Anticommutation bounds for the Γ model on a trivalent cage of 3 triangles, 1 quadrilateral, 2 pentagons, 2 hexagons and 1 heptagon

With Pauli matrices X, Y, Z on 14 sites, H is the sum of
YᵢZⱼ + ZᵢYⱼ on i–j = 1–3, 2–13, 4–5, 6–7, 8–9, 10–11, 12–14
XᵢZⱼ + ZᵢXⱼ on i–j = 1–2, 3–4, 5–6, 7–8, 9–10, 11–12, 13–14
XᵢYⱼ + YᵢXⱼ on i–j = 1–6, 2–3, 4–10, 5–8, 7–14, 9–11, 12–13
Bound its lowest eigenvalue E₀.

Bounds, including those on the stars' eigenvalues, are rounded outwards (lower ones down, upper ones up). Percentages come from the printed bounds.

The 42 terms alone give E₀ ≥ −42×1 = −42. If strings P anticommute in pairs, (Σ cP)² = Σ c². Split H into such groups, and add up their minima:
  Y₁Z₃ + X₃Z₄ + X₂Y₃ ≥ −√3
  Z₁Y₃ + X₁Z₂ + Y₁X₆ ≥ −√3
  Y₂Z₁₃ + X₁₃Z₁₄ + X₁₂Y₁₃ ≥ −√3
  Z₂Y₁₃ + Z₁X₂ + Y₂X₃ ≥ −√3
  Y₄Z₅ + X₅Z₆ + Y₅X₈ ≥ −√3
  Z₄Y₅ + Z₃X₄ + Y₄X₁₀ ≥ −√3
  Y₆Z₇ + X₇Z₈ + Y₇X₁₄ ≥ −√3
  Z₆Y₇ + Z₅X₆ + X₁Y₆ ≥ −√3
  Y₈Z₉ + X₉Z₁₀ + Y₉X₁₁ ≥ −√3
  Z₈Y₉ + Z₇X₈ + X₅Y₈ ≥ −√3
  Y₁₀Z₁₁ + X₁₁Z₁₂ + X₉Y₁₁ ≥ −√3
  Z₁₀Y₁₁ + Z₉X₁₀ + X₄Y₁₀ ≥ −√3
  Y₁₂Z₁₄ + Z₁₃X₁₄ + X₇Y₁₄ ≥ −√3
  Z₁₂Y₁₄ + Z₁₁X₁₂ + Y₁₂X₁₃ ≥ −√3
So E₀ ≥ −14×√3 ≥ −24.249.

Or split H into stars, each with half of each of one site's bonds. Their lowest eigenvalues are at least −1.708 for {1…14}, so E₀ ≥ −23.912.

From above, take a stabilizer state with X₁Z₂ = Z₁X₂ = X₃Z₄ = Z₃X₄ = X₅Z₆ = Z₅X₆ = X₇Z₈ = Z₇X₈ = X₉Z₁₀ = Z₉X₁₀ = X₁₁Z₁₂ = Z₁₁X₁₂ = X₁₃Z₁₄ = Z₁₃X₁₄ = −1. The other 28 terms average 0, as each anticommutes with one of these (Y₁Z₃ with X₁Z₂, Z₁Y₃ with X₁Z₂, Y₂Z₁₃ with X₁Z₂, Z₂Y₁₃ with Z₁X₂, Y₄Z₅ with X₃Z₄, Z₄Y₅ with Z₃X₄, Y₆Z₇ with X₅Z₆, Z₆Y₇ with Z₅X₆, …). So E₀ ≤ −14×1 = −14.

A Lanczos vector on 16,384 states certifies E₀ ≤ −19.42691. Relative to that upper bound, the groups are 25% off, the stars 23% and the stabilizer state 28%. A moment bound minimizes ⟨H⟩ requiring only ⟨O†O⟩ ≥ 0, for O in the span of 1 and:
  the 42 single Paulis (819 moments after symmetry, 0.2 s): E₀ ≥ −36.643, 89% off
  the 42 terms, knowing only which anticommute (Lovász): E₀ ≥ −24.249, 25% off
  the terms, with their true products (768 moments, 0.2 s): E₀ ≥ −22.967, 18% off

Uncertified means of each type of term:
term | Lovász | last relaxation | a ground state
YZ | −0.577 | −0.566 | −0.495
ZY | −0.577 | −0.535 | −0.477
XZ | −0.577 | −0.539 | −0.418
ZX | −0.577 | −0.560 | −0.431
XY | −0.577 | −0.519 | −0.464
YX | −0.577 | −0.562 | −0.491